Raising a lower bound a few operators at a time: 8 electrons in 6 orbitals of the anion [C-]1=N[SiH2]1

The anion CH₂NSi⁻ (SMILES [C-]1=N[SiH2]1). Bond lengths in Å: C–N 1.29; Si–H5 1.48. We keep 8 electrons in 6 atom-centred combinations of RHF/cc-pVDZ orbitals, and freeze the other 22. They are 1 = sp(N), 2 = sp(Si→H5), 3 = s(H5), 4 = sp(C), 5 = pz(C), 6 = p(N).

Let a_p and b_p remove an up and a down electron from orbital p, and E_pq = a_p†a_q + b_p†b_q. Then H = Σ h_pq E_pq + ½ Σ (pq|rs) (E_pq E_rs − δ_qr E_ps) is defined by these rounded integrals, with h_pq = h_qp and (pq|rs) = (qp|rs) = (rs|pq). Any others are set to zero. That can drop small repulsion integrals, apart from their mean field, which we add to h. With that and the rounding, this H is only a model of the active space. Energies are in millihartree.
h11 = −2980, h22 = −1827, h33 = −1802, h44 = −2464, h55 = −2436, h66 = −2809, h12 = −32, h13 = −12, h14 = 31, h15 = 2, h16 = −19, h23 = −278, h24 = 21, h25 = −50, h26 = −60, h34 = −1, h35 = 11, h36 = −1, h45 = −17, h46 = 3, h56 = −107
(11|11) = 734, (11|22) = 237, (11|33) = 187, (11|44) = 258, (11|55) = 306, (11|66) = 618, (22|22) = 463, (22|33) = 386, (22|44) = 210, (22|55) = 236, (22|66) = 261, (33|33) = 750, (33|44) = 165, (33|55) = 181, (33|66) = 201, (44|44) = 615, (44|55) = 541, (44|66) = 291, (55|55) = 617, (55|66) = 355, (66|66) = 687
(12|12) = 2, (15|15) = 4, (16|16) = 85, (23|23) = 14, (24|24) = 2, (25|25) = 3, (26|26) = 4, (45|45) = 85, (46|46) = 3, (56|56) = 8
(11|12) = −2, (11|13) = 3, (11|16) = 3, (11|23) = −8, (11|24) = 5, (11|25) = 3, (11|26) = −4, (11|36) = 9, (11|46) = −2, (11|56) = −21, (22|12) = −4, (22|14) = −4, (22|16) = 5, (22|23) = 19, (22|24) = 5, (22|25) = −8, (22|26) = −6, (22|34) = −4, (22|35) = −2, (22|45) = 3, (22|56) = 4, (33|12) = −3, (33|13) = −8, (33|14) = −3, (33|16) = 8, (33|23) = 17, (33|24) = 5, (33|25) = −11, (33|26) = −8, (33|34) = −7, (33|35) = 7, (33|36) = 10, (33|45) = 6, (33|56) = 4, (44|12) = 4, (44|13) = 3, (44|14) = −2, (44|23) = −8, (44|24) = −8, (44|25) = −5, (44|26) = 6, (44|35) = 10, (44|36) = −2, (44|56) = −21, (55|12) = 5, (55|13) = 4, (55|14) = −7, (55|23) = −9, (55|24) = −7, (55|25) = −3, (55|26) = 8, (55|35) = 10, (55|36) = −2, (55|56) = −12, (66|13) = 4, (66|14) = −4, (66|16) = 3, (66|23) = −10, (66|24) = 5, (66|25) = 5, (66|36) = 9, (66|46) = −3, (66|56) = −13
(12|16) = −3, (13|16) = 2, (15|16) = −10, (15|45) = −8, (16|23) = 2, (16|26) = −2, (16|36) = 2, (16|45) = 9, (16|46) = −6, (23|25) = −3, (23|26) = −2, (23|45) = 2, (24|45) = −3, (25|26) = 2, (25|45) = −4, (34|45) = 3, (45|46) = −10

E₀ is the lowest energy of this finite-basis H for 8 electrons with total spin 0. ⟨H⟩ is linear in the moments γ_pq = ⟨E_pq⟩ and Γ(pq|rs) = ⟨E_pq E_rs⟩ − δ_qr γ_ps, the spin-free one- and two-electron reduced density matrices (RDMs). As H is real, we can take the state to be real, with γ_pq = γ_qp and Γ(pq|rs) = Γ(rs|pq) = Γ(qp|sr). Minimizing ⟨H⟩ over all values of the moments that meet a chosen set of necessary conditions is a semidefinite program, and gives a lower bound (the variational 2-RDM method, or bootstrap).

Our operators are the excitations E_pq, the triplet excitations M_pq = √6 b_p†a_q, the singlet pairs S_pq = b_q a_p + b_p a_q, the triplet pairs T_pq = √6 a_q a_p, the hole pairs S† and T†, and c_p = √2 a_p and c†. The square roots only clear fractions. Averaging a state over all directions of its spin leaves γ and Γ unchanged, so we always do so, for trial states too. Then γ and Γ determine the averages of our operators' products. Normal ordering gives
⟨E_pq†E_rs⟩ = δ_pr γ_qs + Γ(qp|rs)
⟨M_pq†M_rs⟩ = 3δ_pr γ_qs − Γ(qp|rs) − 2Γ(qs|rp)
⟨S_pq†S_rs⟩ = Γ(pr|qs) + Γ(ps|qr)
⟨T_pq†T_rs⟩ = Γ(pr|qs) − Γ(ps|qr)
For holes, add 2δ_pq w_rs + 2δ_rs w_pq − δ_ps w_rq − δ_rq w_ps to each Γ(pq|rs), where w = δ − γ.

The N-representability conditions that we impose are:
- Sum rules, two for the number of electrons and one for the total spin: Σ γ_pp = 8, Σ_r Γ(pq|rr) = 7γ_pq and Σ_r Γ(pr|rq) = −2γ_pq.
- Box bounds: 0 ≤ γ_pp ≤ 2, 0 ≤ Γ(pp|qq) ≤ 4, and any other γ is within ±1 and Γ within ±2.
- ⟨A†A⟩ ≥ 0 for each single operator A above.
- The square O†O has ⟨O†O⟩ ≥ 0 for every real combination O of the operators in a chosen basis, so that their moment matrix ⟨A†B⟩ is positive semidefinite. It has a block for each type of operator, and the constant 1 counts as type E. Complete blocks give the P (S, T), Q (S†, T†) and G (E, M) conditions.

This H is small enough to diagonalize, so we do that first. To make a trial state, we take the main kets of the exact lowest state, and optimize and round their amplitudes. This trial state, which we don't normalize, gives an upper bound. In its kets, pq creates the singlet pair a_p†b_q† + a_q†b_p†, and pp creates a_p†b_p†.
ψ = 200|11 33 44 56⟩ + 195|11 23 44 56⟩ + 195|11 33 44 66⟩ + 189|11 23 44 66⟩ + 135|11 22 44 56⟩ + 130|11 22 44 66⟩ + 100|11 33 44 55⟩ + 98|11 23 44 55⟩ + 68|11 22 44 55⟩ + 59|11 26 33 44⟩ − 56|11 22 36 44⟩ + 39|11 25 33 44⟩ − 37|11 22 35 44⟩ − 22|11 33 55 66⟩ − 21|11 23 55 66⟩ − 15|11 22 55 66⟩ + 12|11 22 34 56⟩ − 12|11 24 33 56⟩ − 12|11 24 33 66⟩ + 11|11 22 34 66⟩ + 10|11 22 33 44⟩ − 10|33 44 55 66⟩ − 9|23 44 55 66⟩ − 8|13 22 44 66⟩ − 7|11 26 33 55⟩ + 7|12 33 44 66⟩ + 6|11 22 34 55⟩ + 6|11 22 36 55⟩ − 6|11 24 33 55⟩ − 6|13 22 44 56⟩ − 6|22 44 55 66⟩ + 5|12 33 44 56⟩ − 4|14 23 55 66⟩ − 4|14 33 55 66⟩ + 4|22 35 44 66⟩ − 4|25 33 44 66⟩ + 3|11 22 33 46⟩ − 3|14 22 55 66⟩ − 2|13 22 44 55⟩
Its energy is U ≈ −11635.102, and its correlation energy, counted from the determinant of its most occupied natural orbitals, is 37. The orbitals hold 2.00, 0.87, 1.18, 1.99, 0.77 and 1.20 electrons, each rounded separately. By the gap we mean U minus the lower bound, and by a gain or loss a rise or fall of the lower bound. We also solve with complete blocks beforehand, and use that bound and E₀ to judge our progress and decide when to stop.

We start from 21 operators, and add 33 by a quick search that, after each solve, takes the candidate with the highest estimated gain per operator. That gives this basis:
Complete blocks: S
Block M: M11, M41
Block S†: S11†, S13†, S22†, S23†, S26†, S33†, S34†, S35†, S36†, S66†
Block T: T12, T13, T23, T25, T26, T35, T36
Block T†: all but T36†
The bound is then −11780.2.

At each step we look for single operators or small groups that would rule out the current minimizer, and shortlist them, mainly by cheap estimates that use ψ. We try each candidate by solving again, and keep the one that raises the bound most per operator. Those that we show or work through are picked afterwards: the winner, and a sample that favours large gains and violations. Choices are made before rounding, and ties or very near ties are broken arbitrarily. Gains, losses and computed bounds follow from the rounded gaps, so a very small gain or loss shows as zero. Moments, matrix entries, weights and other diagnostics are each rounded from unrounded values, so they can disagree in the last digits, or show as zero when small. Numbers are computed in floating point unless they are called proved. Proved bounds are rounded outwards, and the windows between them come from the printed numbers, as do percentages. By the minimizer we mean the optimal moments, taken near their analytic centre if they aren't unique.

In tables, O combines the new operators, and perhaps some already in the basis, so that its square has a negative average at the minimizer.

Steps 1 to 4, showing only what we keep:
step | gap | add | O | ⟨O†O⟩ | in ψ | gain
1 | 145.1 | S56† | S11† − 0.7 S56† | −1.3 | 0.52 | 40.5
2 | 104.6 | S55† | S55† + 0.7 S56† | −1.5 | 0.17 | 26.2
3 | 78.4 | S44† | S44† + 0.8 S55† + 0.6 S56† | −3.7 | 0.05 | 37.1
4 | 41.3 | S14† | S14† + S44† | −3.9 | 0.01 | 11.4

The dual solution is a certificate: it writes ⟨H⟩ as the bound plus nonnegative terms, such as weighted squares. A term's slack is its value in ψ, so the slacks add up to the gap and show where the bound, or ψ, falls short. In a tight certificate, an operator's square can therefore have a large weight only if the operator nearly annihilates ψ. A certificate's split into squares isn't unique, so squares that we quote in different places can come from different splits. If a square averages to −v at the minimizer, forcing it up to zero should raise the bound by about kv²/2, where k is its stiffness. A new operator often gains more than that, since it allows other squares too. One extra solve gives the stiffness of every square: 1/k = gᵀ(∇²Φ)⁻¹g, where g is the gradient of that average with respect to the independent moments, and Φ = −μ Σ log det is the interior-point solver's barrier, summed over the blocks and scalar inequalities, at the central path's point with μ = gap/200.

Step 5. The gap is 29.88. We try 30 candidates, and show 12.
Terms with most slack, taking at most one from each block: the square of S12 − 0.7 S13 + 0.48 S25 − 0.43 S33 + … with weight 11 has 6; the square of S56† + 0.87 S55† + 0.8 S66† + 0.61 S11† + … with weight 31 has 1.6.
(a) The minimizer has Γ(12|41) = −0.18 (0.07 in ψ; coefficient 0 in ⟨H⟩) and Γ(11|24) = −0.37 (−0.13 in ψ; coefficient 10 in ⟨H⟩, counting every term with this moment). For A = S12† and B = S14†,
⟨A†A⟩ = 2 − γ11 − γ22 + Γ(11|22) + Γ(12|21) = 0
⟨A†B⟩ = −γ24 + Γ(11|24) + Γ(12|41) = −0.48, ⟨B†B⟩ = 2 − γ11 − γ44 + Γ(11|44) + Γ(14|41) = 0.01
So O = A + B has ⟨O†O⟩ = −1.0, against less than 0.01 in ψ.
Adding S12† would give the enlarged matrix the lowest eigenvalue −0.75, whose eigenvector's square has stiffness 40, which suggests a gain of 11. It gains 7.31.
(b) The minimizer has Γ(11|16) = −0.43 (−0.01 in ψ; coefficient 6 in ⟨H⟩), γ11 = 1.99, Γ(11|11) = 1.99, Γ(11|66) = 2.37 and Γ(16|61) = −1.19. For O = M11 − 0.4 M61,
⟨O†O⟩ = [3γ11 − 3Γ(11|11)] + 0.16[3γ11 − 2Γ(11|66) − Γ(16|61)] + 2.4Γ(11|16) = 0.00 + 0.39 − 1.03 = −0.64, against 0.38 in ψ.
Adding M61 would give eigenvalue −0.80 and stiffness 1.9, so we expect 0.61. It gains 0.70.
(c) The minimizer has Γ(11|15) = −0.31 (0.00 in ψ; coefficient 0 in ⟨H⟩), γ15 = 0.00, γ55 = 0.79, Γ(11|55) = 1.58 and Γ(15|51) = −0.79. For O = S11† + S15†,
⟨O†O⟩ = [4 − 4γ11 + 2Γ(11|11)] + [2 − γ11 − γ55 + Γ(11|55) + Γ(15|51)] + 2[2Γ(11|15) − 2γ15] = 0.02 + 0.01 − 1.24 = −1.21, against 0.01 in ψ.
Adding S15† would give eigenvalue −1.3 and stiffness 14, so we expect 12. It gains 4.79.
Gains from other candidates: E12 and E14 → 2.53; M16 → 0.72; M42 → 2.63; M45 → 0.88; M51 → 0.48; M65 → 1.12; S16† → 5.07; S25† → 6.06; T16 → 0.50.
We keep S12†, which puts a singlet pair into sp(N) and sp(Si→H5). The operator S12† + 1.2 S13† puts an electron into the bonding combination of sp(Si→H5) and s(H5), φ2 + 1.2φ3 (where φ_p is orbital p), which already holds 1.99 electrons. So its square averages to only 0.00022 in ψ, against 0.0019 for S12† alone. The new certificate has S12† in the square of S12† + 0.31 S13† − 0.27 S33† + 0.18 S14† + …, with weight 22, and its cross terms with S12† supply 7.6 of the coefficient 10 of Γ(11|24) in ⟨H⟩.

Step 6. The gap is 22.57. We try 30 candidates, and show 12.
Slack in each block or other part of the certificate, leaving out any that rounds to zero: single operators 0.7, S 16.3, S† 3.4, T 0.6, T† 1.6.
(a) The minimizer has Γ(11|16) = −0.34 (−0.01 in ψ; coefficient 6 in ⟨H⟩), γ11 = 1.99, γ16 = 0.01, γ66 = 1.19, Γ(11|11) = 1.99, Γ(11|66) = 2.37 and Γ(16|61) = −1.19. For O = M11 − M16,
⟨O†O⟩ = [3γ11 − 3Γ(11|11)] + [3γ66 − 2Γ(11|66) − Γ(16|61)] − 2[3γ16 − 3Γ(11|16)] = 0.00 + 0.02 − 2.10 = −2.08, against 0.01 in ψ.
Adding M16 would give eigenvalue −1.2 and stiffness 1.0, so we expect 0.72. It gains 0.76.
(b) The minimizer has Γ(12|14) = −0.100 (0.00 in ψ; coefficient 0 in ⟨H⟩), γ22 = 0.89, Γ(11|22) = 1.77, Γ(11|44) = 3.91, Γ(12|21) = −0.88 and Γ(14|41) = −1.95. For O = M12 − 0.9 M41,
⟨O†O⟩ = [3γ22 − 2Γ(11|22) − Γ(12|21)] + 0.81[3γ11 − 2Γ(11|44) − Γ(14|41)] + 5.4Γ(12|14) = 0.01 + 0.08 − 0.54 = −0.45, against 0.033 in ψ.
Adding M12 would give eigenvalue −0.24 and stiffness 2.0, so we expect 0.06. It gains 0.08. The new minimizer satisfies this square mainly by moving Γ(12|14) from −0.100 to −0.009.
(c) The minimizer has Γ(33|45) = −0.21 (0.01 in ψ; coefficient 12 in ⟨H⟩) and Γ(23|54) = −0.15 (0.00 in ψ; coefficient 4 in ⟨H⟩). For A = S34†, B = S25† and C = S35†,
⟨A†A⟩ = 2 − γ33 − γ44 + Γ(33|44) + Γ(34|43) = 0.03
⟨A†B⟩ = Γ(23|54) + Γ(24|53) = −0.26, ⟨B†B⟩ = 2 − γ22 − γ55 + Γ(22|55) + Γ(25|52) = 0.65
⟨A†C⟩ = −γ45 + Γ(33|45) + Γ(34|53) = −0.10, ⟨B†C⟩ = −γ23 + Γ(23|55) + Γ(25|53) = −0.57, ⟨C†C⟩ = 2 − γ33 − γ55 + Γ(33|55) + Γ(35|53) = 0.52
So O = A + 0.7B + 0.7C has ⟨O†O⟩ = −0.46, against 0.023 in ψ.
Adding S25† would give eigenvalue −0.48 and stiffness 44, so we expect 5.1. It gains 4.74.
Gains from other candidates: E11, E16 and E44 → 0.84; E15 and E46 → 1.04; M15 → 0.64; M45 → 0.36; M46 → 0.48; S15† → 2.83; S45† → 2.72; T16 → 0.30; T36† → 1.95.
We keep S25†, which puts a singlet pair into sp(Si→H5) and pz(C). The operator S25† + 1.2 S35† puts an electron into the bonding combination of sp(Si→H5) and s(H5), φ2 + 1.2φ3, which already holds 1.99 electrons. So its square averages to only 0.020 in ψ, against 0.70 for S25† alone. The new certificate has S25† in the square of S25† + 0.63 S35† + 0.61 S55† + 0.39 S56† + …, with weight 20.

Step 7. The gap is 17.83. We try 29 candidates, and show 13.
(a) The minimizer has Γ(11|16) = −0.40 (−0.01 in ψ; coefficient 6 in ⟨H⟩), γ11 = 1.99, γ16 = 0.00, γ66 = 1.19, Γ(11|11) = 1.99, Γ(11|66) = 2.36 and Γ(16|61) = −1.18. For O = M11 − M16,
⟨O†O⟩ = [3γ11 − 3Γ(11|11)] + [3γ66 − 2Γ(11|66) − Γ(16|61)] − 2[3γ16 − 3Γ(11|16)] = 0.00 + 0.03 − 2.40 = −2.37, against 0.01 in ψ.
Adding M16 would give eigenvalue −1.3 and stiffness 1.0, so we expect 0.85. It gains 1.01.
(b) The minimizer has Γ(16|44) = 0.33 (−0.01 in ψ; coefficient 0 in ⟨H⟩) and Γ(14|46) = 0.33 (0.01 in ψ; coefficient 0 in ⟨H⟩). For A = S14† and B = S46†,
⟨A†A⟩ = 2 − γ11 − γ44 + Γ(11|44) + Γ(14|41) = 0.00
⟨A†B⟩ = −γ16 + Γ(14|46) + Γ(16|44) = 0.66, ⟨B†B⟩ = 2 − γ44 − γ66 + Γ(44|66) + Γ(46|64) = 0
So O = A − B has ⟨O†O⟩ = −1.3, against less than 0.01 in ψ.
Adding S46† would give eigenvalue −1.0 and stiffness 2.9, so we expect 1.5. It gains 3.18.
(c) The minimizer has Γ(16|24) = −0.22 (0.00 in ψ; coefficient 0 in ⟨H⟩), Γ(14|26) = −0.23 (0.00 in ψ; coefficient 0 in ⟨H⟩), γ11 = 1.994, Γ(11|44) = 3.961, Γ(14|41) = −1.98, Γ(22|66) = 0.91 and Γ(26|62) = −0.36. For O = M41 − 0.3 M26,
⟨O†O⟩ = [3γ11 − 2Γ(11|44) − Γ(14|41)] + 0.09[3γ66 − 2Γ(22|66) − Γ(26|62)] + 0.6[Γ(14|26) + 2Γ(16|24)] = 0.040 + 0.190 − 0.402 = −0.172, against 0.22 in ψ.
Adding M26 would give eigenvalue −0.16 and stiffness 6.5, so we expect 0.08. It gains 0.12.
Gains from other candidates: E15 and E46 → 1.61; M36 → 0.06; M46 → 0.88; M51 and M61 → 1.76; M65 → 1.06; S15† → 2.58; S16† → 2.74; S45† → 3.13; T16 → 0.29; T36† → 1.14.
We keep S46†, which puts a singlet pair into sp(C) and p(N). To see why S46† and S36† go together, note that S46†|11 24 33 56⟩ = S36†|11 23 44 56⟩. These kets have amplitudes −12 and 195 in ψ, so they cancel in S46† + 0.062 S36†. Its square averages to 0.00048 in ψ, against 0.0020 for S46† alone. The new certificate has S46† in the square of S46† + 0.05 S36† + …, with weight 85.

Step 8. The gap is 14.65. We try 29 candidates, and show 12.
Terms with most slack: the square of S45 − 0.84 S46 − 0.78 S15 − 0.66 S26 + … with weight 8.5 has 2.6; the square of S33† + 0.99 S23† + 0.4 S22† + 0.2 S66† + … with weight 69 has 0.8.
(a) The minimizer has Γ(14|15) = −0.11 (0.00 in ψ; coefficient 0 in ⟨H⟩), γ11 = 1.99, γ44 = 1.99, γ55 = 0.77, Γ(11|11) = 1.99, Γ(44|55) = 1.52 and Γ(45|54) = −0.76. For O = S11† + S45†,
⟨O†O⟩ = [4 − 4γ11 + 2Γ(11|11)] + [2 − γ44 − γ55 + Γ(44|55) + Γ(45|54)] + 4Γ(14|15) = 0.02 + 0.00 − 0.44 = −0.42, against 0.004 in ψ.
Adding S45† would give eigenvalue −0.29 and stiffness 6.7, so we expect 0.28. It gains 2.51.
(b) The minimizer has Γ(15|64) = 0.16 (0.00 in ψ; coefficient 0 in ⟨H⟩), γ66 = 1.19, Γ(15|51) = −0.77 and Γ(46|64) = −1.18. For O = E15 − E46,
⟨O†O⟩ = [γ55 + Γ(15|51)] + [γ66 + Γ(46|64)] − 2Γ(15|64) = 0.00 + 0.01 − 0.32 = −0.31, against 0.014 in ψ.
Adding E15 and E46 would give eigenvalue −0.16 and stiffness 240, so we expect 3.1. They gain 1.50.
(c) The minimizer has Γ(11|16) = −0.30 (−0.01 in ψ; coefficient 6 in ⟨H⟩), γ16 = −0.01, Γ(11|66) = 2.36 and Γ(16|61) = −1.18. For O = M11 − M16,
⟨O†O⟩ = [3γ11 − 3Γ(11|11)] + [3γ66 − 2Γ(11|66) − Γ(16|61)] − 2[3γ16 − 3Γ(11|16)] = 0.00 + 0.03 − 1.74 = −1.71, against 0.01 in ψ.
Adding M16 would give eigenvalue −0.87 and stiffness 1.6, so we expect 0.61. It gains 0.53.
Gains from other candidates: E13, E15 and E46 → 2.02; E15, E41 and E46 → 1.51; M12 → 0.03; M51 and M61 → 0.78; M65 → 0.95; S15† → 2.38; S16† → 1.81; S24† → 2.06; T16 → 0.30.
We keep S45†, which puts a singlet pair into sp(C) and pz(C). Note that S45†|11 24 33 56⟩ = −S25†|11 33 44 56⟩. These kets have amplitudes −12 and 200 in ψ, so they cancel in S45† − 0.06 S25†. Its square averages to 0.000057 in ψ, against 0.0025 for S45† alone. The new certificate has S45† in the square of S45† − 0.03 S12† + 0.03 S13† − 0.03 S25† + 0.01 S34† + …, with weight 233, and its cross terms with S45† supply 4.5 of the coefficient 20 of Γ(35|44) in ⟨H⟩.

Step 9. The gap is 12.14. We try 30 candidates, and show 9.
Slack by part: single operators 0.2, S 7.8, S† 2.2, T 0.7, T† 1.2.
The off-diagonal moments that lower the minimizer's energy most, relative to ψ, are Γ(45|45) = −0.091 (−0.069 in ψ; coefficient 85 in ⟨H⟩), γ12 = 0.058 (0.033 in ψ; coefficient −64 in ⟨H⟩), Γ(11|16) = −0.27 (−0.01 in ψ; coefficient 6 in ⟨H⟩) and γ26 = 0.179 (0.168 in ψ; coefficient −120 in ⟨H⟩).
The minimizer has Γ(14|42) = −0.11 (−0.03 in ψ; coefficient 0 in ⟨H⟩), γ12 = 0.058 (0.033 in ψ; coefficient −64 in ⟨H⟩), γ11 = 1.995, γ22 = 0.878, Γ(11|44) = 3.96, Γ(12|44) = 0.062, Γ(14|41) = −1.98, Γ(22|44) = 1.74 and Γ(24|42) = −0.87. For O = M41 − M42,
⟨O†O⟩ = [3γ11 − 2Γ(11|44) − Γ(14|41)] + [3γ22 − 2Γ(22|44) − Γ(24|42)] − 2[3γ12 − 2Γ(12|44) − Γ(14|42)] = 0.05 + 0.02 − 0.32 = −0.25, against 0.052 in ψ.
Adding M42 would give eigenvalue −0.13 and stiffness 19, so we expect 0.16. It gains 0.18.
Other candidates:
add | lowest eigenvector of the enlarged matrix | eigenvalue −v | eigenvector's square in ψ | k | kv²/2 | gain
E15, E46 | 0.7 E15 − 0.7 E46 | −0.084 | 0.0066 | 210 | 0.74 | 0.73
M16 | 0.7 M11 − 0.7 M16 + … | −0.80 | 0.005 | 2.0 | 0.64 | 0.60
M65 | 0.9 M41 + 0.4 M65 + 0.07 M11 | −0.095 | 0.12 | 37 | 0.17 | 0.22
S15† | 0.7 S15† + 0.4 S11† − 0.4 S66† − 0.3 S56† + … | −0.60 | 0.001 | 4.3 | 0.77 | 3.25
S16† | 0.7 S16† + 0.5 S11† − 0.2 S66† − 0.2 S56† + … | −0.73 | 0.001 | 3.2 | 0.85 | 3.22
S24† | 0.7 S24† + 0.3 S36† + 0.3 S35† + 0.3 S14† + … | −0.30 | 0.002 | 34 | 1.5 | 2.26
T15 | 0.5 T12 − 0.5 T36 + 0.4 T26 − 0.2 T15 + … | −0.059 | 0.053 | 0.53 | <0.01 | 0.10
T16 | 0.5 T36 − 0.5 T12 − 0.5 T26 + 0.2 T16 + … | −0.078 | 0.058 | 190 | 0.58 | 0.42
We keep S15†, which puts a singlet pair into sp(N) and pz(C). Note that S15†|13 22 44 66⟩ = S25†|11 23 44 66⟩. These kets have amplitudes −8 and 189 in ψ, so they cancel in S15† + 0.042 S25†. Its square averages to 0.00027 in ψ, against 0.00091 for S15† alone. The new certificate has S15† in the square of S15† − 0.04 S14† + 0.03 S46† + 0.03 S25† + …, with weight 124, and its cross terms with S15† supply 8.3 of the coefficient 18 of Γ(16|54) in ⟨H⟩.

Step 10. The gap is 8.89. We try 26 candidates, and show 8.
Slack by part: single operators 0.2, S 4.8, S† 2.2, T 0.6, T† 1.1.
(a) The minimizer has Γ(14|32) = −0.08 (0.00 in ψ; coefficient 0 in ⟨H⟩) and Γ(12|34) = −0.08 (0.00 in ψ; coefficient 0 in ⟨H⟩). For A = S13† and B = S24†,
⟨A†A⟩ = 2 − γ11 − γ33 + Γ(11|33) + Γ(13|31) = 0.00
⟨A†B⟩ = Γ(12|34) + Γ(14|32) = −0.16, ⟨B†B⟩ = 2 − γ22 − γ44 + Γ(22|44) + Γ(24|42) = 0
So O = A + B has ⟨O†O⟩ = −0.32, against 0.017 in ψ.
Adding S24† would give eigenvalue −0.28 and stiffness 37, so we expect 1.5. It gains 2.30.
(b) The minimizer has Γ(16|64) = 0.08 (0.00 in ψ; coefficient −12 in ⟨H⟩) and Γ(14|66) = 0.09 (0.01 in ψ; coefficient −8 in ⟨H⟩). For A = S16† and B = S46†,
⟨A†A⟩ = 2 − γ11 − γ66 + Γ(11|66) + Γ(16|61) = 0
⟨A†B⟩ = −γ14 + Γ(14|66) + Γ(16|64) = 0.17, ⟨B†B⟩ = 2 − γ44 − γ66 + Γ(44|66) + Γ(46|64) = 0.00
So O = A − B has ⟨O†O⟩ = −0.34, against 0.004 in ψ.
Adding S16† would give eigenvalue −0.24 and stiffness 11, so we expect 0.32. It gains 1.99.
(c) The minimizer has Γ(22|33) = 0.690 (0.64 in ψ), γ33 = 1.180, Γ(23|32) = 0.521, Γ(23|33) = 0.581 and Γ(33|33) = 0.587. For O = M23 + M33,
⟨O†O⟩ = [3γ33 − 2Γ(22|33) − Γ(23|32)] + [3γ33 − 3Γ(33|33)] − 6Γ(23|33) = 1.639 + 1.779 − 3.486 = −0.068, against 0.0015 in ψ.
Adding M23 and M33 would give eigenvalue −0.036 and stiffness 1700, so we expect 1.1. They gain 1.49, though neither helps alone.
Gains from other candidates: E12 and E42 → 0.58; E16, E26 and E46 → 0.69; E16 and E46 → 0.58; M22 and M32 → 1.66; T16 → 0.26.
We keep S24†, which puts a singlet pair into sp(Si→H5) and sp(C). The operator S24† + 1.2 S34† puts an electron into the bonding combination of sp(Si→H5) and s(H5), φ2 + 1.2φ3, which already holds 1.99 electrons. So its square averages to only 0.00022 in ψ, against 0.0086 for S24† alone. The new certificate has S24† in the square of S24† + 0.91 S34† + 0.23 S45† + 0.18 S46† + …, with weight 36.

Step 11. The gap is 6.59. We try 22 candidates, and show 9.
Terms with most slack: the square of S35† + 0.73 S25† − 0.54 S36† − 0.47 S26† + … with weight 46 has 1.3; the square of S25 − 0.96 S55 − 0.86 S35 − 0.73 S23 + … with weight 19 has 1.0; the square of T12† − 0.98 T13† − 0.82 T34† + 0.48 T24† + … with weight 10 has 0.5.
(a) The minimizer has Γ(16|23) = −0.13 (0.00 in ψ; coefficient 4 in ⟨H⟩) and Γ(13|26) = 0.12 (0.00 in ψ; coefficient 0 in ⟨H⟩). For A = T12†, B = T36† and C = T25†,
⟨A†A⟩ = 6 − 3γ11 − 3γ22 + Γ(11|22) − Γ(12|21) = 0.00
⟨A†B⟩ = Γ(13|26) − Γ(16|23) = 0.25, ⟨B†B⟩ = 6 − 3γ33 − 3γ66 + Γ(33|66) − Γ(36|63) = 1.21
⟨A†C⟩ = 3γ15 + Γ(12|25) − Γ(15|22) = 0.02, ⟨B†C⟩ = Γ(23|56) − Γ(26|53) = 1.63, ⟨C†C⟩ = 6 − 3γ22 − 3γ55 + Γ(22|55) − Γ(25|52) = 2.30
So O = A − 0.8B + 0.5C has ⟨O†O⟩ = −0.33, against 0.082 in ψ.
Adding T36† would give eigenvalue −0.25 and stiffness 0.041, so we expect less than 0.01. It gains 0.65.
(b) The minimizer has Γ(14|64) = −0.028 (0.000 in ψ; coefficient 0 in ⟨H⟩), γ11 = 1.995, γ44 = 1.985, γ66 = 1.197, Γ(11|66) = 2.384, Γ(16|61) = −1.192 and Γ(44|44) = 1.984. For O = S16† + 0.8 S44†,
⟨O†O⟩ = [2 − γ11 − γ66 + Γ(11|66) + Γ(16|61)] + 0.64[4 − 4γ44 + 2Γ(44|44)] + 3.2Γ(14|64) = 0.000 + 0.018 − 0.090 = −0.072, against 0.010 in ψ.
Adding S16† would give eigenvalue −0.070 and stiffness 0.27, so we expect less than 0.01. It gains 0.74.
(c) The minimizer has Γ(22|33) = 0.67 (0.64 in ψ) and Γ(23|32) = 0.517 (0.491 in ψ; coefficient 14 in ⟨H⟩). For A = M32 and B = M22,
⟨A†A⟩ = 3γ22 − 2Γ(22|33) − Γ(23|32) = 0.751
⟨A†B⟩ = −3Γ(22|23) = −1.172, ⟨B†B⟩ = 3γ22 − 3Γ(22|22) = 1.767
So O = A + 0.7B has ⟨O†O⟩ = −0.024, against 0.0051 in ψ.
Adding M22 and M32 would give eigenvalue −0.019 and stiffness 5900, so we expect 1.1. They gain 1.00, though neither helps alone.
Gains from other candidates: E13, E53 and E62 → 0.32; E13 and E62 → 0.18; M14 and M46 → 0.00; T16 → 0.27; T45 → 0.01; T46 → 0.03.
We keep S16†, which puts a singlet pair into sp(N) and p(N). Note that S16†|13 22 44 56⟩ = S26†|11 23 44 56⟩. These kets have amplitudes −6 and 195 in ψ, so they cancel in S16† + 0.031 S26†. Its square averages to 0.000091 in ψ, against 0.00029 for S16† alone. The new certificate has S16† in the square of S16† − 0.05 S15† + 0.03 S12† + 0.016 S26† + …, with weight 322, and its cross terms with S16† supply −33 of the coefficient −42 of Γ(11|56) in ⟨H⟩.

Step 12. The gap is 5.85. We try 17 candidates, and show 8.
Slack by part: S 1.4, S† 3.0, T 0.6, T† 0.9.
Off the diagonal, the energy is lowered most by γ26 = 0.179 (0.168 in ψ; coefficient −120 in ⟨H⟩), Γ(45|45) = −0.081 (−0.069 in ψ; coefficient 85 in ⟨H⟩), Γ(33|45) = −0.06 (0.01 in ψ; coefficient 12 in ⟨H⟩) and γ12 = 0.046 (0.033 in ψ; coefficient −64 in ⟨H⟩).
add | eigenvector | −v | in ψ | k | kv²/2 | gain
E13, E62 | E13 − 0.2 E62 | −0.030 | 0.027 | 490 | 0.22 | 0.29
E16, E32, E33 | 0.8 E16 + 0.5 E32 − 0.4 E33 | −0.066 | 0.020 | 260 | 0.57 | 0.33
M16, M22, M32 | 0.7 M16 + 0.6 M32 + 0.4 M22 + 0.03 M41 + … | −0.11 | 0.012 | 190 | 1.1 | 1.59
M22, M32 | 0.8 M32 + 0.5 M22 + 0.07 M41 − 0.05 M11 | −0.019 | 0.0061 | 7100 | 1.3 | 1.19
T16 | 0.5 T12 − 0.5 T36 − 0.4 T13 − 0.2 T16 + … | −0.078 | 0.064 | 260 | 0.79 | 0.26
T24 | 0.7 T25 − 0.5 T35 + 0.5 T23 − 0.1 T24 + … | −0.019 | 0.050 | 13 | <0.01 | 0.08
T34 | 0.5 T25 + 0.5 T23 − 0.5 T35 − 0.09 T34 + … | −0.025 | 0.056 | 330 | 0.10 | 0.15
T36† | 0.6 T36† − 0.6 T12† + 0.2 T26† + 0.2 T45† + … | −0.27 | 0.029 | 0.033 | <0.01 | 0.66
We keep T36†, which puts a triplet pair into s(H5) and p(N). The operator T36† + 0.8 T26† puts an electron into the bonding combination of s(H5) and sp(Si→H5), φ3 + 0.8φ2, which already holds 1.99 electrons. So its square averages to only 0.028 in ψ, against 1.0 for T36† alone. The new certificate has T36† in the square of T56† − 0.48 T36† − 0.37 T46† − 0.18 T26† + 0.15 T12† + …, with weight 14, and its cross terms with T36† supply 2.0 of the coefficient 4 of Γ(16|23) in ⟨H⟩.

Step 13. The gap is 5.19. We try 13 candidates, and show 5.
(a) The minimizer has Γ(36|63) = −0.78 (−0.68 in ψ; coefficient 0 in ⟨H⟩) and Γ(26|63) = −0.577 (−0.596 in ψ; coefficient 0 in ⟨H⟩). For A = E63, B = E62 and C = E65,
⟨A†A⟩ = γ33 + Γ(36|63) = 0.399
⟨A†B⟩ = γ23 + Γ(26|63) = 0.368, ⟨B†B⟩ = γ22 + Γ(26|62) = 0.474
⟨A†C⟩ = γ35 + Γ(36|65) = −0.219, ⟨B†C⟩ = γ25 + Γ(26|65) = 0.231, ⟨C†C⟩ = γ55 + Γ(56|65) = 1.36
So O = A − 0.9B + 0.3C has ⟨O†O⟩ = −0.013, against 0.043 in ψ.
Adding E62, E63 and E65 would give eigenvalue −0.0076 and stiffness 2000, so we expect 0.06. They gain 0.06.
(b) The minimizer has Γ(22|33) = 0.673 (0.64 in ψ), Γ(23|32) = 0.520 (0.491 in ψ; coefficient 14 in ⟨H⟩), γ33 = 1.179, Γ(23|33) = 0.581 and Γ(33|33) = 0.591. For O = M23 + M33,
⟨O†O⟩ = [3γ33 − 2Γ(22|33) − Γ(23|32)] + [3γ33 − 3Γ(33|33)] − 6Γ(23|33) = 1.671 + 1.764 − 3.486 = −0.051, against 0.0015 in ψ.
Adding M23 and M33 would give eigenvalue −0.024 and stiffness 8900, so we expect 2.6. They gain 2.18, though neither helps alone.
(c) The minimizer has Γ(26|53) = −0.57 (−0.45 in ψ; coefficient 0 in ⟨H⟩) and Γ(22|33) = 0.67 (0.64 in ψ). For A = M23, B = M33 and C = M65,
⟨A†A⟩ = 3γ33 − 2Γ(22|33) − Γ(23|32) = 1.671
⟨A†B⟩ = −3Γ(23|33) = −1.742, ⟨B†B⟩ = 3γ33 − 3Γ(33|33) = 1.765
⟨A†C⟩ = −Γ(23|56) − 2Γ(26|53) = 0.14, ⟨B†C⟩ = −Γ(33|56) − 2Γ(35|63) = −0.05, ⟨C†C⟩ = 3γ55 − 2Γ(55|66) − Γ(56|65) = 0.47
So O = A + B − 0.2C has ⟨O†O⟩ = −0.065, against 0.021 in ψ.
Adding M23, M33 and M65 would give eigenvalue −0.034 and stiffness 1400, so we expect 0.81. They gain 2.40, though none of them helps alone.
Gains from other candidates: M22 and M32 → 1.20; M65 and M66 → 0.70.
We keep M23 and M33. The operator M23 + 1.2 M33 puts an electron into the bonding combination of sp(Si→H5) and s(H5), φ2 + 1.2φ3, which already holds 1.99 electrons. So its square averages to only 0.050 in ψ, against 1.8 for M23 alone. The new certificate has M23 in the square of M33 + 0.99 M23 + 0.09 M11 + …, with weight 60, and its cross terms with M23 supply −10 of the coefficient −16 of Γ(11|23) in ⟨H⟩.

Step 14. The gap is 3.01. We try 31 candidates, and show 8.
Terms with most slack: the square of S23 − 0.67 S33 − 0.53 S26 − 0.45 S22 + … with weight 36 has 0.6; the square of T15† + 0.78 T46† − 0.61 T14† − 0.5 T34† + … with weight 11 has 0.5; the square of S66† + 0.53 S33† − 0.51 S13† + 0.43 S56† + … with weight 61 has 0.25.
(a) The minimizer has Γ(26|53) = −0.57 (−0.45 in ψ; coefficient 0 in ⟨H⟩). For A = M23, B = M33 and C = M65,
⟨A†A⟩ = 3γ33 − 2Γ(22|33) − Γ(23|32) = 1.751
⟨A†B⟩ = −3Γ(23|33) = −1.732, ⟨B†B⟩ = 3γ33 − 3Γ(33|33) = 1.712
⟨A†C⟩ = −Γ(23|56) − 2Γ(26|53) = 0.149, ⟨B†C⟩ = −Γ(33|56) − 2Γ(35|63) = −0.036, ⟨C†C⟩ = 3γ55 − 2Γ(55|66) − Γ(56|65) = 0.48
So O = A + B − 0.2C has ⟨O†O⟩ = −0.027, against 0.021 in ψ.
Adding M65 would give eigenvalue −0.013 and stiffness 1100, so we expect 0.09. It gains 0.22.
(b) The minimizer has Γ(26|53) = −0.57 (−0.45 in ψ; coefficient 0 in ⟨H⟩). For A = M65, B = M23, C = M33 and D = M66,
⟨A†A⟩ = 3γ55 − 2Γ(55|66) − Γ(56|65) = 0.477
⟨A†B⟩ = −Γ(23|56) − 2Γ(26|53) = 0.149, ⟨B†B⟩ = 3γ33 − 2Γ(22|33) − Γ(23|32) = 1.75
⟨A†C⟩ = −Γ(33|56) − 2Γ(35|63) = −0.036, ⟨B†C⟩ = −3Γ(23|33) = −1.732, ⟨C†C⟩ = 3γ33 − 3Γ(33|33) = 1.71
⟨A†D⟩ = 3γ56 − 3Γ(56|66) = 0.955, ⟨B†D⟩ = −Γ(23|66) − 2Γ(26|63) = 0.03, ⟨C†D⟩ = −Γ(33|66) − 2Γ(36|63) = 0.07, ⟨D†D⟩ = 3γ66 − 3Γ(66|66) = 1.88
So O = A − 0.7B − 0.7C − 0.5D has ⟨O†O⟩ = −0.10, against 0.004 in ψ.
Adding M65 and M66 would give eigenvalue −0.046 and stiffness 250, so we expect 0.26. They gain 0.24, and separately they gain 0.22 and 0.13.
Gains from other candidates: E25 and E35 → 0.02; M15 → 0.08; M53 → 0.12; M55 and M65 → 0.22; M56 → 0.10; M62 → 0.07.
We keep M65, which moves an electron from pz(C) to p(N) and flips its spin. The new certificate has M65 in the square of M33 + 0.99 M23 + 0.03 M11 − 0.025 M65 + …, with weight 62, and its cross terms with M65 supply 3.1 of the coefficient 8 of Γ(33|56) in ⟨H⟩.

Step 15. The gap is 2.793. We try 42 candidates, and show 7.
Off the diagonal, the energy is lowered most by γ26 = 0.179 (0.168 in ψ; coefficient −120 in ⟨H⟩), Γ(33|45) = −0.05 (0.01 in ψ; coefficient 12 in ⟨H⟩), γ12 = 0.043 (0.033 in ψ; coefficient −64 in ⟨H⟩) and Γ(45|45) = −0.077 (−0.069 in ψ; coefficient 85 in ⟨H⟩).
Gains from some candidates: E12, E15 and E66 → 0.048; M22 and M55 → 0.002; M25 and M55 → 0.112; M25 and M56 → 0.111; M26, M56 and M66 → 0.169; M52 → 0.028; M63 → 0.026.
A larger group can help where its members can't. So when progress is slow, we may also add many of a block's operators at once, and repeatedly drop those that the certificate needs least. Of the groups along the way that are small enough for one step (never over 14) and keep over 15% of the gain that the pruning starts with, we take the one that gains most per operator. Blocks that are hardly violated or lack fewer than four operators are left out. A dash means that the operators added gain too little to be worth pruning, or that pruning left no such group.
block | lowest eigenvalue if complete | missing operators | gain from all | group left by pruning | its gain | per operator
E | −0.082 | 37 | 1.754 | E13, E22, E23, E32, E33, E42, E52, E53, E55, E56, E65, E66 | 0.625 | 0.052
M | −0.027 | 31 | 1.295 | M15, M16, M22, M24, M25, M26, M44, M56, M61, M64 | 0.659 | 0.066
We keep M15, M16, M22, M24, M25, M26, M44, M56, M61 and M64.

With 25 operators added, the bound is −11637.236 and the gap is 2.134. We stop here to keep the program small.

To judge what completing one block would gain, we can add up kv²/2 over the negative eigenvectors that it would have at the last minimizer:
block | lowest eigenvalue | Σ kv²/2 | gain
E | −0.11 | 0.84 | 1.382
M | −0.018 | 0.18 | 0.636
T | 0.0020 | 0 | 0.000
Completing every block, which gives all of P, Q and G, would leave a gap of 0.546. Adding the T1 and T2 conditions as well, ⟨O†O + OO†⟩ ≥ 0 for every cubic O, would leave 0.236.

To see which of the first 14 choices still matter, we take each out of the final basis in turn:
operators | gain when added | loss if removed now
S56† | 40.5 | 7.95
S55† | 26.2 | 29.2
S44† | 37.1 | 31.2
S14† | 11.4 | 0.757
S12† | 7.31 | 0.563
S25† | 4.74 | 2.38
S46† | 3.18 | 0.635
S45† | 2.51 | 1.67
S15† | 3.25 | 1.06
S24† | 2.30 | 1.16
S16† | 0.74 | 0.459
T36† | 0.66 | 0.484
M23, M33 | 2.18 | 1.45
M65 | 0.22 | 0.417

Call an orbital full if it holds over 1.5 electrons in ψ, empty if under 0.5, and otherwise half-full. This is what the bound loses when a whole class of operators is taken out of the basis, leaving aside the constant and any linear operators:
block | takes electrons from | puts them into | operators | loss
M | full | full | 3 | 0.329
M | half-full | full | 2 | 0.261
M | half-full | half-full | 7 | 2.78
M | full | half-full | 3 | 0.454
S | full, full | – | 3 | 0.551
S | full, half-full | – | 8 | 0.434
S | half-full, half-full | – | 10 | 197.9
S† | – | full, full | 3 | 47.1
S† | – | full, half-full | 8 | 38.8
S† | – | half-full, half-full | 10 | 559
T | full, half-full | – | 2 | 0.000
T | half-full, half-full | – | 5 | 0.000
T† | – | full, half-full | 8 | 153.1
T† | – | full, full | 1 | 1.75
T† | – | half-full, half-full | 6 | 74.6

The sum-of-squares certificate for the conditions that we chose, rounded to rational numbers and verified in exact arithmetic, proves E₀ ≥ −11637.236. These are some of its main squares:
weight | operator | slack
190 | S33† + 0.57 S23† − 0.11 S22† − 0.05 S26† + … | 0.04
89 | S23 − 0.64 S33 − 0.5 S22 − 0.12 S25 + … | 0.29
85 | T56† + 0.14 T26† − 0.1 T25† − 0.06 T36† + … | 0.03
44 | M65 − 0.55 M33 + 0.51 M56 − 0.51 M22 + … | 0.06
30 | M23 + 0.88 M33 − 0.14 M22 + 0.07 M16 + … | 0.03
24 | S56 − 0.96 S55 − 0.63 S66 + 0.25 S26 + … | 0.16

With the trial state, we have proved −11637.236 ≤ E₀ ≤ −11635.101, a window of 2.135, or 5.8% of ψ's correlation energy. Our earlier diagonalization gave E₀ ≈ −11635.337, so the lower bound is off by 1.899 and the upper by 0.236.